Checking a proposed bound for an Ising model with transverse fields on some sites on a triangle with three tails

Each site has a spin ½ with Pauli matrices X, Y, Z, and a string is a product of these. A bound on the lowest eigenvalue E₀ is claimed by adding the numbered lines. Is the proof sound, and is the claim true?
  (a) H = Z₁Z₂ + Z₁Z₃ + Z₁Z₄ + Z₂Z₃ + Z₂Z₅ + Z₃Z₆ − 2X₃
    (1) Z₁Z₂ + Z₁Z₃ + Z₂Z₃ ≥ −1, as the strings commute, and their product keeps the three terms from all being negative
    (2) −2X₃ + Z₃Z₆ ≥ −√5, as these anticommute
    (3) Z₁Z₄ ≥ −1
    (4) Z₂Z₅ ≥ −1
    Claim: E₀ ≥ −3 − √5
  (b) H = −2Z₁Z₂ + Z₁Z₃ − 3Z₁Z₄ + Z₂Z₃ − 3Z₂Z₅ − 3Z₃Z₆ − 2X₂ − 2X₃ − 2X₆
    (1) −2Z₁Z₂ + Z₁Z₃ + Z₂Z₃ ≥ −2, as one term is frustrated
    (2) −2X₂ − 3Z₂Z₅ ≥ −√13, as these anticommute
    (3) −2X₃ ≥ −2
    (4) −3Z₁Z₄ ≥ −3
    (5) −2X₆ − 3Z₃Z₆ ≥ −√13, as these anticommute
    Claim: E₀ ≥ −7 − 2√13
  (c) H = −2Z₁Z₂ + 2Z₁Z₃ − 2Z₁Z₄ + 2Z₂Z₃ − 2Z₂Z₅ − 2Z₃Z₆ − X₁ − 3X₄ − 3X₆
    (1) −2Z₁Z₂ + 2Z₁Z₃ + 2Z₂Z₃ ≥ −2, as one term is frustrated
    (2) −X₁ ≥ −1
    (3) −3X₄ − 2Z₁Z₄ ≥ −√13, as these anticommute
    (4) −2Z₂Z₅ ≥ −2
    (5) −3X₆ − 2Z₃Z₆ ≥ −√13, as these anticommute
    Claim: E₀ ≥ −5 − 2√13
  (d) H = Z₁Z₂ + Z₁Z₃ + Z₁Z₄ + Z₂Z₃ + Z₂Z₅ + Z₃Z₆ − 4X₂ − 2X₅ − 3X₆
    (1) Z₁Z₂ + Z₁Z₃ + Z₂Z₃ ≥ −1, as one term is frustrated
    (2) −4X₂ − 2X₅ + Z₂Z₅ ≥ −√21, as these anticommute
    (3) Z₁Z₄ ≥ −1
    (4) −3X₆ + Z₃Z₆ ≥ −√10, as these anticommute
    Claim: E₀ ≥ −2 − √10 − √21

Proved bounds are rounded outwards (lower ones down, upper ones up). Percentages come from the rounded numbers as printed.

(a) Line by line:
(1) (Z₁Z₂)(Z₁Z₃) = Z₂Z₃, so when the first two terms are negative the third is positive. The cheapest term to give up leaves −1.
(2) (−2X₃ + Z₃Z₆)² = 5, so the minimum is −√5.
(3) (Z₁Z₄)² = 1, so the minimum is −1.
(4) (Z₂Z₅)² = 1, so the minimum is −1.
The left sides add up to H. So the proof is sound, and E₀ ≥ −3 − √5 ≥ −5.2361.

For an upper bound, take these blocks side by side (unnormalized, with Z = 1 on ↑):
  |↓↑⟩ on sites 1 and 4, with ⟨Z₁⟩ = ⟨Z₁Z₄⟩ = −1
  |↑↓⟩ on sites 2 and 5, with ⟨Z₂⟩ = 1, ⟨Z₂Z₅⟩ = −1
  2|↑↑⟩ + 3|↓↑⟩ on sites 3 and 6, with ⟨X₃⟩ = 12/13, ⟨Z₃⟩ = ⟨Z₃Z₆⟩ = −5/13
A term's mean is the product of its parts' means in the blocks. This gives ⟨H⟩ = −1 + (−1)·(−5/13) − 1 − 5/13 − 1 − 5/13 − 2·(12/13) = −68/13 ≤ −5.2307.

Hence −5.2361 ≤ E₀ ≤ −5.2307, a gap of 0.10% of the trial energy's depth below the spectrum's mean (at 0). Numerically (uncertified) E₀ ≈ −5.23607, so the upper bound has all of the slack, but for rounding.

(b) Line by line:
(1) (−Z₁Z₂)(Z₁Z₃) = −Z₂Z₃, so when the first two terms are negative the third is negative too. The least value is −4, not −2.
(2) (−2X₂ − 3Z₂Z₅)² = 13, so the minimum is −√13.
(3) (−2X₃)² = 4, so the minimum is −2.
(4) (−3Z₁Z₄)² = 9, so the minimum is −3.
(5) (−2X₆ − 3Z₃Z₆)² = 13, so the minimum is −√13.
The left sides add up to H. With line (1) corrected, the argument proves only E₀ ≥ −4 − √13 − 2 − 3 − √13 = −9 − 2√13 ≥ −16.2112, against the claimed −7 − 2√13 ≈ −14.2111.

For an upper bound, take these blocks side by side:
  |↓↓⟩ on sites 1 and 4, with ⟨Z₁⟩ = −1, ⟨Z₁Z₄⟩ = 1
  |↑↓⟩ + 6|↓↓⟩ on sites 2 and 5, with ⟨X₂⟩ = 12/37, ⟨Z₂⟩ = −35/37, ⟨Z₂Z₅⟩ = 35/37
  5|↑↑⟩ + 2|↑↓⟩ + |↓↑⟩ + |↓↓⟩ on sites 3 and 6, with ⟨X₃⟩ = 14/31, ⟨Z₃⟩ = 27/31, ⟨X₆⟩ = 22/31, ⟨Z₃Z₆⟩ = 21/31
This gives ⟨H⟩ = −2·(−1)·(−35/37) + (−1)·(27/31) − 3 + (−35/37)·(27/31) − 3·(35/37) − 3·(21/31) − 2·(12/37) − 2·(14/31) − 2·(22/31) ≤ −14.4280. That is below the claimed bound, so the claim is false.

Hence −16.2112 ≤ E₀ ≤ −14.4280, a gap of 12% of the trial energy's depth below the spectrum's mean (at 0). Numerically E₀ ≈ −14.4583, so the lower bound has 98% of the slack.

(c) Line by line:
(1) (−Z₁Z₂)(Z₁Z₃) = −Z₂Z₃, so when the first two terms are negative the third is negative too. The least value is −6, not −2.
(2) (−X₁)² = 1, so the minimum is −1.
(3) (−3X₄ − 2Z₁Z₄)² = 13, so the minimum is −√13.
(4) (−2Z₂Z₅)² = 4, so the minimum is −2.
(5) (−3X₆ − 2Z₃Z₆)² = 13, so the minimum is −√13.
The left sides add up to H. With line (1) corrected, the argument proves only E₀ ≥ −6 − 1 − √13 − 2 − √13 = −9 − 2√13 ≥ −16.2112, against the claimed −5 − 2√13 ≈ −12.2111.

For an upper bound, take these blocks side by side:
  |↑↓↓⟩ + 7|↓↓↓⟩ on sites 1, 2 and 5, with ⟨X₁⟩ = 7/25, ⟨Z₁⟩ = −24/25, ⟨Z₂⟩ = −1, ⟨Z₁Z₂⟩ = 24/25, ⟨Z₂Z₅⟩ = 1
  2|↑↑⟩ + |↑↓⟩ on sites 3 and 6, with ⟨Z₃⟩ = 1, ⟨X₆⟩ = 4/5, ⟨Z₃Z₆⟩ = 3/5
  |↑⟩ + 2|↓⟩ on site 4, with ⟨X₄⟩ = 4/5, ⟨Z₄⟩ = −3/5
This gives ⟨H⟩ = −2·(24/25) + 2·(−24/25) − 2·(−24/25)·(−3/5) + 2·(−1) − 2 − 2·(3/5) − 7/25 − 3·(4/5) − 3·(4/5) = −15.272. That is below the claimed bound, so the claim is false.

Hence −16.2112 ≤ E₀ ≤ −15.272, a gap of 6.1% of the trial energy's depth below the spectrum's mean (at 0). Numerically E₀ ≈ −15.3167, so the lower bound has 95% of the slack.

(d) Line by line:
(1) (Z₁Z₂)(Z₁Z₃) = Z₂Z₃, so when the first two terms are negative the third is positive. The cheapest term to give up leaves −1.
(2) X₂ and X₅ commute, and leave the cross term 2(−4X₂)(−2X₅) = 16X₂X₅. The square is 21 + 16X₂X₅, so the minimum is −√37, not −√21.
(3) (Z₁Z₄)² = 1, so the minimum is −1.
(4) (−3X₆ + Z₃Z₆)² = 10, so the minimum is −√10.
The left sides add up to H. With line (2) corrected, the argument proves only E₀ ≥ −1 − √37 − 1 − √10 = −2 − √10 − √37 ≥ −11.2451, against the claimed −2 − √10 − √21 ≈ −9.7449.

For an upper bound, take these blocks side by side:
  |↓↑⟩ on sites 1 and 4, with ⟨Z₁⟩ = ⟨Z₁Z₄⟩ = −1
  5|↑↑⟩ + 6|↑↓⟩ + 6|↓↑⟩ + 5|↓↓⟩ on sites 2 and 5, with ⟨X₂⟩ = ⟨X₅⟩ = 60/61, ⟨Z₂⟩ = 0, ⟨Z₂Z₅⟩ = −11/61
  3|↑↑⟩ + 4|↑↓⟩ on sites 3 and 6, with ⟨Z₃⟩ = 1, ⟨X₆⟩ = 24/25, ⟨Z₃Z₆⟩ = −7/25
This gives ⟨H⟩ = −1 − 1 − 11/61 − 7/25 − 4·(60/61) − 2·(60/61) − 3·(24/25) ≤ −11.2419. That is below the claimed bound, so the claim is false.

Hence −11.2451 ≤ E₀ ≤ −11.2419, a gap of 0.028% of the trial energy's depth below the spectrum's mean (at 0). Numerically E₀ ≈ −11.24504, so the upper bound has all of the slack, but for rounding.